C₅²⁹⁺ as a centred square: a lower bound from the local energy of a combination of Slater functions

An electron moves around these fixed nuclei, with positions (x, y, z) in bohr:
  1: charge 6 at (0, 0, 0)
  2: charge 6 at (0.24, 0, 0)
  3: charge 6 at (0, 0.24, 0)
  4: charge 6 at (−0.24, 0, 0)
  5: charge 6 at (0, −0.24, 0)
E is the ground-state energy. In atomic units, without the constant repulsion between the nuclei, H = −∇²/2 + V, where V is the sum over the nuclei of −(charge)/(distance from the nucleus). Write Δ for ∇².
A variational calculation with many Gaussians gives E ≈ −113.71 (computed). The task is to prove a lower bound without a basis set.

Terms that are alike share a coefficient, and are written as sums:
  Σ is over all the nuclei
  Σ_A is over nucleus 1
  Σ_B is over nuclei 2, 3, 4 and 5
  Σ_K is over the pairs (1, 2), (1, 3), (1, 4) and (1, 5), 0.24 apart
  Σ_L is over the pairs (2, 3), (2, 5), (3, 4) and (4, 5), 0.34 apart
  Σ_T is over the triples (1, 2, 3), (1, 2, 5), (1, 3, 4) and (1, 4, 5)
Inside a sum, a, b and d are the electron's distances from the first, second and third nucleus. So |∇a| = 1 and Δa = 2/a, and c = ∇a·∇b is the cosine of the angle between the directions to the two nuclei. Also r² = x² + y² + z².

For a positive function P, which may have cusps but no kink across a surface, the local energy of φ = P is
  W = Hφ/φ = V − ΔP/(2P).
For any state ψ, integration by parts gives ⟨ψ|H − W|ψ⟩ = ∫|∇ψ − ψ∇φ/φ|²/2 ≥ 0, so E ≥ inf W (Barta's inequality). If P is a linear combination of fixed functions, W ≥ a given bound is one linear constraint on the coefficients for each point, so the best bound comes from linear programs, and needs no integrals. Only a few constraints are active. Adding a multiple of f to P changes W at the rate ((V − W)f − Δf/2)/P. The sum of these rates, weighted by the active constraints' Lagrange multipliers, is the rate at which the best bound starts to change, so it gives the coefficient's sign. The exception is an f that outgrows P far away, as a negative coefficient would then make P negative. Limits are for ε → 0⁺. Where W diverges, the constraint is that its leading coefficient is not negative, and the rates are those of that coefficient. The rates use the printed coefficients. Multipliers and optimized values are only computed. The multipliers add up to 1, apart from those where W diverges, and negligible ones are left out. “Proved” means that P > 0 and W ≥ the bound were verified for all configurations by interval arithmetic on boxes, with 1/r as a coordinate far away, and with each pole bounded through its coefficient. Proved bounds are rounded down, and the gaps and their percentages come from the bounds and E as printed.

Far away, W tends to −k²/2 if P falls off as exp(−kr), so the bound can only approach E if k ≤ √(−2E) ≈ 15.1. Start with equal orbitals on all the nuclei, P = Σ(exp(−12a)). At a nucleus, W has a pole with coefficient 12/P minus the charge. For one nucleus of each kind:
  nucleus 1: P ≈ 1.225, coefficient 3.796
  nucleus 2: P ≈ 1.093, coefficient 4.979
No pole is negative, and E ≥ −146 is proved, which leaves a gap of 32 to the computed E. W is lowest at (0.09, 0.09, 0), 0.13 from nucleus 1, which is constraint (1).

Each new term comes from a scan of simple ones, with exponents and constants sized from the variational calculation. Every candidate in turn is added, with all the coefficients roughly optimized, and is set aside if that fails or makes them very large. One of the rest is picked by how close its bound comes to the computed E, with a penalty for a long formula. The other candidates shown are sampled afterwards, favouring those that gain, but leaving out any that beat it or nearly tie. Pairs of the candidates shown are tried too, though some may be skipped. A pair is kept only if it looks clearly better than those tried that include the term picked and have no tiny coefficient. The search also tries dropping a term that it added earlier. These tries are reported only when they are adopted.

Round 1. About 80 candidates are tried for a term βf, including these:
  f = Σ_L((a − b) exp(−12a) + (b − a) exp(−12b)), Δf = Σ_L((2/a − 2/b − 48 + 24b/a + 144a − 144b + 24c) exp(−12a) + (−2/a + 2/b − 48 + 24a/b − 144a + 144b + 24c) exp(−12b)).
  f = Σ_K(exp(−6a − 12b)), Δf = Σ_K((−12/a − 24/b + 180 + 144c) exp(−6a − 12b)).
  f = exp(−20√(0.1 + r²)), Δf = (400r²/(0.1 + r²) + 20r²/((0.1 + r²)√(0.1 + r²)) − 60/√(0.1 + r²)) exp(−20√(0.1 + r²)).
  f = Σ_K(exp(−6a − 6b)), Δf = Σ_K((−12/a − 12/b + 72 + 72c) exp(−6a − 6b)).
  f = Σ_K(a² exp(−12b)), Δf = Σ_K((6 − 24a²/b + 144a² − 48ac) exp(−12b)). It outgrows P far away, so β ≥ 0.
  f = Σ_K(exp(−12a)/(0.5 + b)), Δf = Σ_K((−24/(a(0.5 + b)) + 144/(0.5 + b) − 2/(b(0.5 + b)²) + 24c/(0.5 + b)² + 2/(0.5 + b)³) exp(−12a)).
With all the coefficients optimized again:
  f | rate at (1) | best β | bound
  Σ_L((a − b) exp(−12a) + (b − a) exp(−12b)) | 16 | 0.89 | −131
  Σ_K(exp(−6a − 12b)) | 6.3 | 1.0 | −141
  exp(−20√(0.1 + r²)) | 0.11 | 420 | −127
  Σ_K(exp(−6a − 6b)) | 30 | 12 | −120
  Σ_K(a² exp(−12b)) | −2.0 | no gain (meaning under about 1% of what is left to gain)
  Σ_K(exp(−12a)/(0.5 + b)) | 42 | 0.53 | −140
Keep Σ_K(exp(−6a − 6b)), so that P = Σ(exp(−12a)) + β Σ_K(exp(−6a − 6b)).
With β = 12, E ≥ −120.4 is proved, which leaves a gap of 6.7.
At the optimum, the active constraints are:
  (1) (0, 0, 0.12), 0.12 from nucleus 1: multiplier 0.994
  (2) (0.246, 0, 0), 0.0060 from nucleus 2: multiplier 0.006

Round 2. About 70 candidates are tried for a term γf, including these:
  f = Σ_K(exp(−6a − 6b)/(a + b)), Δf = Σ_K((−12/(a(a + b)) − 12/(b(a + b)) + 72(1 + c)/(a + b) − 2/(a(a + b)²) − 2/(b(a + b)²) + 24(1 + c)/(a + b)² + 4(1 + c)/(a + b)³) exp(−6a − 6b)).
  f = Σ_L(exp(−12a − 6b) + exp(−6a − 12b)), Δf = Σ_L((−24/a − 12/b + 180 + 144c) exp(−12a − 6b) + (−12/a − 24/b + 180 + 144c) exp(−6a − 12b)).
  f = Σ_B(a exp(−20a)), Δf = Σ_B((2/a − 80 + 400a) exp(−20a)).
  f = Σ_K(exp(−10a − 10b)), Δf = Σ_K((−20/a − 20/b + 200 + 200c) exp(−10a − 10b)).
  f = Σ_L(ab exp(−10a − 10b)), Δf = Σ_L((2a/b + 2b/a − 20a(2 + c) − 20b(2 + c) + 2c + 200ab(1 + c)) exp(−10a − 10b)).
With all the coefficients optimized again:
  f | rates at (1), (2) | weighted sum | best γ | bound
  Σ_K(exp(−6a − 6b)/(a + b)) | −6.3, 75 | −5.8 | −0.28 | −117.8
  Σ_L(exp(−12a − 6b) + exp(−6a − 12b)) | −0.71, 48 | −0.42 | −0.85 | −119.9
  Σ_B(a exp(−20a)) | −0.083, −26 | −0.24 | −6.2 | −119.9
  Σ_K(exp(−10a − 10b)) | −0.70, 8.5 | −0.64 | −3.2 | −117.4
  Σ_L(ab exp(−10a − 10b)) | −0.0015, −0.70 | −0.0057 | −140 | −119.9
Keep Σ_K(exp(−10a − 10b)), so that P = Σ(exp(−12a)) + β Σ_K(exp(−6a − 6b)) + γ Σ_K(exp(−10a − 10b)).
With γ = −3.1 and β = 6.2, E ≥ −117.6 is proved, which leaves a gap of 3.9.
At the optimum, the active constraints are:
  (1) (0, 0, 0.07), 0.070 from nucleus 1: multiplier 0.94
  (2) (0, 0.13, 0), 0.11 from nucleus 3: multiplier 0.06
  (3) (ε, 0, 0), on nucleus 1: the coefficient of 1/ε in W, multiplier 1.4

Round 3. So far k = 12. Try other values in P = Σ(exp(−ka)) + β Σ_K(exp(−0.5ka − 0.5kb)) + γ Σ_K(exp(−10a − 10b)), optimizing the coefficients for each:
  k = 10: −124.3
  k = 12: −117.4
  k = 13: −116.7
  k = 14: set aside (meaning that the optimization failed, or made a coefficient far larger)
  k = 15: set aside
Keep k = 13, so that P = Σ(exp(−13a)) + β Σ_K(exp(−6.5a − 6.5b)) + γ Σ_K(exp(−10a − 10b)).
With γ = −7 and β = 10.3, E ≥ −116.8 is proved, which leaves a gap of 3.1.
At the optimum, the active constraints are:
  (1) (0, 0, 0.18), 0.18 from nucleus 1: multiplier 0.81
  (2) (0, 0.15, 0), 0.090 from nucleus 3: multiplier 0.19
  (3) (ε, 0, 0), on nucleus 1: the coefficient of 1/ε in W, multiplier 2.6

Round 4. About 70 candidates are tried for a term δf, including these:
  f = Σ_K(exp(−20a − 20b)), Δf = Σ_K((−40/a − 40/b + 800 + 800c) exp(−20a − 20b)).
  f = Σ_B(a² exp(−20a)), Δf = Σ_B((6 − 120a + 400a²) exp(−20a)).
  f = Σ_K((b − a) exp(−13b)), Δf = Σ_K((−2/a + 2/b − 52 + 26a/b − 169a + 169b + 26c) exp(−13b)).
With all the coefficients optimized again:
  f | rates at (1), (2), (3) | weighted sum | best δ | bound
  Σ_K(exp(−20a − 20b)) | −0.070, 0.70, 0.063 | 0.24 | 4.8 | −115.73
  Σ_B(a² exp(−20a)) | −0.015, 0.0050, −0.0016 | −0.015 | −12 | −116.48
  Σ_K((b − a) exp(−13b)) | 0.13, 1.9, −0.011 | 0.44 | 0.85 | −116.26
Keep Σ_K(exp(−20a − 20b)), so that P = Σ(exp(−13a)) + β Σ_K(exp(−6.5a − 6.5b)) + γ Σ_K(exp(−10a − 10b)) + δ Σ_K(exp(−20a − 20b)).
With δ = 5, γ = −9 and β = 12, E ≥ −115.8 is proved, which leaves a gap of 2.1.
At the optimum, the active constraints are:
  (1) (0.13, 0.13, 0), 0.17 from nuclei 2 and 3: multiplier 0.51
  (2) (0, 0, 0.17), 0.17 from nucleus 1: multiplier 0.33
  (3) (0, 0, 0.025), 0.025 from nucleus 1: multiplier 0.16

Round 5. About 70 candidates are tried for a term ηf, including these:
  f = Σ_L(b exp(−13a) + a exp(−13b)), Δf = Σ_L((2/b − 26b/a + 169b − 26c) exp(−13a) + (2/a − 26a/b + 169a − 26c) exp(−13b)). It outgrows P far away, so η ≥ 0.
  f = Σ_K((a − b)² exp(−6.5a − 6.5b)), Δf = Σ_K((4(a − b)/a − 13(a − b)²/a − 4(a − b)/b − 13(a − b)²/b + 4(1 − c) + 84.5(1 + c)(a − b)²) exp(−6.5a − 6.5b)).
  f = Σ_K(b exp(−13a)), Δf = Σ_K((2/b − 26b/a + 169b − 26c) exp(−13a)). It outgrows P far away, so η ≥ 0.
  f = Σ_L(exp(−2.6a − 10.4b) + exp(−10.4a − 2.6b)), Δf = Σ_L((−5.2/a − 20.8/b + 6.76(17 + 8c)) exp(−2.6a − 10.4b) + (−20.8/a − 5.2/b + 6.76(17 + 8c)) exp(−10.4a − 2.6b)).
  f = Σ_K(ab exp(−10a − 10b)), Δf = Σ_K((2a/b + 2b/a − 20a(2 + c) − 20b(2 + c) + 2c + 200ab(1 + c)) exp(−10a − 10b)).
  f = Σ_K((b − a) exp(−13b)).
With all the coefficients optimized again:
  f | rates at (1), (2), (3) | weighted sum | best η | bound
  Σ_L(b exp(−13a) + a exp(−13b)) | −2.5, −0.89, −3.3 | −2.1 | no gain
  Σ_K((a − b)² exp(−6.5a − 6.5b)) | −0.15, −0.030, 1.5 | 0.15 | 2.8 | −115.45
  Σ_K(b exp(−13a)) | −0.91, 0.28, 20 | 2.8 | 0.16 | −115.45
  Σ_L(exp(−2.6a − 10.4b) + exp(−10.4a − 2.6b)) | 0.61, −1.9, −11 | −2.1 | −0.099 | −115.59
  Σ_K(ab exp(−10a − 10b)) | 0.024, 0.020, −0.25 | −0.021 | −29 | −115.43
  Σ_K((b − a) exp(−13b)) | 0.90, 0.11, −0.19 | 0.46 | 0.82 | −115.38
Keep Σ_K((b − a) exp(−13b)), so that P = Σ(exp(−13a)) + β Σ_K(exp(−6.5a − 6.5b)) + γ Σ_K(exp(−10a − 10b)) + δ Σ_K(exp(−20a − 20b)) + η Σ_K((b − a) exp(−13b)).
With η = 0.8, δ = 4, γ = −8 and β = 10, E ≥ −115.44 is proved, which leaves a gap of 1.7.
At the optimum, the active constraints are:
  (1) (0, 0, 0.17), 0.17 from nucleus 1: multiplier 0.5
  (2) (0.054, 0.119, 0), 0.13 from nuclei 1 and 3: multiplier 0.29
  (3) (0, 0, 0.04), 0.040 from nucleus 1: multiplier 0.21
  (4) (0.24 + ε, 0, 0), on nucleus 2: the coefficient of 1/ε in W, multiplier 0.42

Round 6. About 70 candidates are tried for a term ζf, including these:
  f = Σ_B(a exp(−20a)).
  f = z² exp(−13√(0.03 + r²))/(0.03 + r²), Δf = (2/(0.03 + r²) − 91z²/((0.03 + r²)√(0.03 + r²)) − 14z²/(0.03 + r²)² + 169r²z²/(0.03 + r²)² + 65r²z²/((0.03 + r²)²√(0.03 + r²)) + 8r²z²/(0.03 + r²)³) exp(−13√(0.03 + r²)).
  f = Σ_K(exp(−2.6a − 10.4b)), Δf = Σ_K((−5.2/a − 20.8/b + 6.76(17 + 8c)) exp(−2.6a − 10.4b)).
  f = Σ_B(exp(−13a)), Δf = Σ_B((169 − 26/a) exp(−13a)).
With all the coefficients optimized again:
  f | rates at (1), (2), (3), (4) | weighted sum | best ζ | bound
  Σ_B(a exp(−20a)) | −0.14, −0.076, −0.26, −0.36 | −0.30 | −1.5 | −115.17
  z² exp(−13√(0.03 + r²))/(0.03 + r²) | 1.5, −0.38, −0.28, 0 | 0.58 | 0.24 | −115.30
  Σ_K(exp(−2.6a − 10.4b)) | −1.6, −0.47, −4.7, 0.77 | −1.6 | −0.043 | −115.34
  Σ_B(exp(−13a)) | −2.0, −3.1, −5.2, 2.4 | −2.0 | −0.037 | −115.34
Keep Σ_B(a exp(−20a)), so that P = Σ(exp(−13a)) + β Σ_K(exp(−6.5a − 6.5b)) + γ Σ_K(exp(−10a − 10b)) + δ Σ_K(exp(−20a − 20b)) + η Σ_K((b − a) exp(−13b)) + ζ Σ_B(a exp(−20a)).
With ζ = −1.5, η = 1.2, δ = 4.5, γ = −7.5 and β = 9.2, E ≥ −115.2 is proved, which leaves a gap of 1.5.
At the optimum, the active constraints are:
  (1) (0, 0, 0.16), 0.16 from nucleus 1: multiplier 0.376
  (2) (0.09, 0.09, 0), 0.13 from nucleus 1: multiplier 0.34
  (3) (0.03, 0.2, 0), 0.050 from nucleus 3: multiplier 0.17
  (4) (0, 0, 0.07), 0.070 from nucleus 1: multiplier 0.11
  (5) (0, 0.28, 0), 0.040 from nucleus 3: multiplier 0.004

Round 7. About 70 candidates are tried for a term κf, including these:
  f = Σ_K(ab exp(−10a − 10b)).
  f = Σ_B(a² exp(−20a)).
  f = Σ_A(exp(−13a)/(0.2 + a)), Δf = Σ_A((−26/(a(0.2 + a)) + 169/(0.2 + a) − 2/(a(0.2 + a)²) + 26/(0.2 + a)² + 2/(0.2 + a)³) exp(−13a)).
  f = Σ_K(b exp(−13a)). It outgrows P far away, so κ ≥ 0.
  f = Σ_L(exp(−13b)/(0.2 + a) + exp(−13a)/(0.2 + b)), Δf = Σ_L((−26/(a(0.2 + b)) + 169/(0.2 + b) − 2/(b(0.2 + b)²) + 26c/(0.2 + b)² + 2/(0.2 + b)³) exp(−13a) + (−26/(b(0.2 + a)) + 169/(0.2 + a) − 2/(a(0.2 + a)²) + 26c/(0.2 + a)² + 2/(0.2 + a)³) exp(−13b)).
  f = Σ_T(abd exp(−4.4a − 4.4b − 4.4d)).
With all the coefficients optimized again:
  f | rates at (1), (2), (3), (4), (5) | weighted sum | best κ | bound
  Σ_K(ab exp(−10a − 10b)) | 0.027, 0.030, −0.080, −0.0098, −0.080 | 0.0054 | 7.2 | −115.15
  Σ_B(a² exp(−20a)) | −0.018, −0.0014, −0.13, −0.032, −0.32 | −0.034 | −13 | −114.84
  Σ_A(exp(−13a)/(0.2 + a)) | −6.5, −8.3, −9.9, 9.6, −5.6 | −5.9 | −0.011 | −115.13
  Σ_K(b exp(−13a)) | 0.32, −1.2, −3.8, 3.4, −2.7 | −0.57 | no gain
  Σ_L(exp(−13b)/(0.2 + a) + exp(−13a)/(0.2 + b)) | −10, −11, 83, −17, 160 | 5.4 | 0.0089 | −115.14
  Σ_T(abd exp(−4.4a − 4.4b − 4.4d)) | 0.022, −0.0098, −0.088, −0.048, −0.15 | −0.016 | no gain
Keep Σ_B(a² exp(−20a)), so that P = Σ(exp(−13a)) + β Σ_K(exp(−6.5a − 6.5b)) + γ Σ_K(exp(−10a − 10b)) + δ Σ_K(exp(−20a − 20b)) + η Σ_K((b − a) exp(−13b)) + ζ Σ_B(a exp(−20a)) + κ Σ_B(a² exp(−20a)).
With κ = −13, ζ = −1.3, η = 1.27, δ = 4.6, γ = −8.2 and β = 10.15, E ≥ −114.86 is proved, which leaves a gap of 1.2.

In all, P = Σ(exp(−13a)) + 10.15 Σ_K(exp(−6.5a − 6.5b)) − 8.2 Σ_K(exp(−10a − 10b)) + 4.6 Σ_K(exp(−20a − 20b)) + 1.27 Σ_K((b − a) exp(−13b)) − 1.3 Σ_B(a exp(−20a)) − 13 Σ_B(a² exp(−20a))
gives E ≥ −114.86. The gap is 1.0% of the binding energy, −E.